Is ArHXe⁺ linear or bent?

Let ρ be the departure of the Ar–H–Xe angle of ArHXe⁺ from 180°, in radians, and model the bend as motion in a whole plane with radius ρ. In cm⁻¹,

H = −19.9∇² + V, V = 2175.2ρ² − 1666.7ρ⁴ + 736ρ⁶.

V was fitted to CCSD(T)/def2-TZVPP energies along a relaxed scan, cut at ρ = 0.6 (rms error 4 cm⁻¹), and K = 19.9 comes from the mass-weighted length of that path's inner part; the rounded numbers define H. Its levels E(n, ℓ) have n radial nodes and angular momentum ℓ. Bound γ = 1 − 4[E(0,1) − E(0,0)]/[E(1,0) − E(0,0)], which is −1 for a harmonic linear molecule and +1 for a rigidly bent one. All claims are about this model, not about experiment.

Bounds, including derived ones, are rounded outwards (lower ones down, upper ones up). Slacks come from the printed numbers.

V is lowest at 180°, with harmonic quantum 2√(19.9·2175.2) = 416.1. Put t = ρ². The uncertainty relation in sector ℓ is ⟨−∇²⟩⟨t⟩ ≥ (ℓ + 1)², so a line under V(t) gives a bound. V exceeds its tangent at t = b by (−1666.7 + 1472b + 736t)(t − b)², which is nonnegative only for b ≥ 1.13. For ℓ = 0, b = 1.1323 gives −0.06 + 2√(19.9·1231.6752), so E(0,0) ≥ 313. For ℓ = 1, b = 1.133 gives −1.38 + 4√(19.9·1232.8431), so E(0,1) ≥ 625. For ℓ = 2, b = 1.133 gives −1.38 + 6√(19.9·1232.8431), so E(0,2) ≥ 938.

From above, the radial function ρ^p exp(−kt) has ⟨tʲ⟩ = (p + 1)…(p + j)/(2k)ʲ and kinetic energy 2Kk(1 + ℓ²/p), or 2Kk at ℓ = 0. For ℓ = 0, p = 0 and k = 4.48 give kinetic energy 178.304 and ⟨V⟩ = 242.768 − 41.521 + 6.139, so E(0,0) ≤ 385.69. For ℓ = 1, p = 1 and k = 4.12 give kinetic energy 327.952 and ⟨V⟩ = 527.961 − 147.284 + 31.572, so E(0,1) ≤ 740.21. For ℓ = 2, p = 2 and k = 3.87 give kinetic energy 462.078 and ⟨V⟩ = 843.101 − 333.854 + 95.237, so E(0,2) ≤ 1066.57.

Barta's bound, the least local energy Hψ/ψ of a nodeless radial function, can follow the shape of V. The function exp(−0.08t)(1 + 0.433t)^(−11) has local energy

(385.503 + 313.725t + 191.509t² − 299.632t³ + 324.888t⁴ + 137.992t⁵)/(1 + 0.433t)²,

which dips to 384.462 at t = 0.13. The table gives its minimum, checked by Sturm's theorem, and each bound's slack, which is its distance to the opposite bound in the last row of the final table, relative to the zero-point energy 385.3.

ℓ | Barta's function | bound | slack | slack of the tangent | slack from above
0 | exp(−0.08t)(1 + 0.433t)^(−11) | 384.46 | 0.21% | 19% | 0.11%
1 | ρ exp(−1.52t)(1 + 0.664t)^(−4.7) | 737.5 | 0.47% | 30% | 0.23%
2 | ρ² exp(−2.63t)(1 + 1.49t)^(−1.3) | 1060.5 | 1.4% | 33% | 0.21%

E(1,0) has a node, so Barta's bound does not reach it. Write V = −1762.56 + 2494.24ρ² + (688.5 + 736ρ²)(ρ² − 1.6)², and replace the square of R = ρ² − 1.6 by RPR ≤ R², where P projects on N states of the oscillator in front (and likewise for ρR, with ρ times those states), as Bazley and Fox do. That lowers every level and leaves a finite matrix. With Ritz values from above, in N + 2 states:

N | E(0,0) | E(0,1) | E(0,2) | E(1,0) | γ | time
2 | [384.27, 385.26] | [737.6, 739.4] | [1064.1, 1065.8] | [612, 1043] | [−5.3, −1.1] | 10 ms
4 | [385.2553, 385.2583] | [739.299, 739.327] | [1065.659, 1065.760] | [1040.33, 1041.25] | [−1.1621, −1.1588] | 10 ms
6 | [385.25812, 385.25815] | [739.32588, 739.32629] | [1065.7551, 1065.7577] | [1041.2086, 1041.2136] | [−1.15912, −1.15909] | 20 ms
8 | [385.25814, 385.25815] | [739.32625, 739.32626] | [1065.7575, 1065.7577] | [1041.2127, 1041.2130] | [−1.15911, −1.15910] | 20 ms

So in this model ArHXe⁺ is close to the linear limit. E(1,0) − E(0,2), which is zero for an oscillator, lies in [−24.545, −24.544].

Gaps and ratios use the printed bounds unless stated. Intermediate decimals and uncertified values are each rounded from full precision. The verdict uses the row N = 8.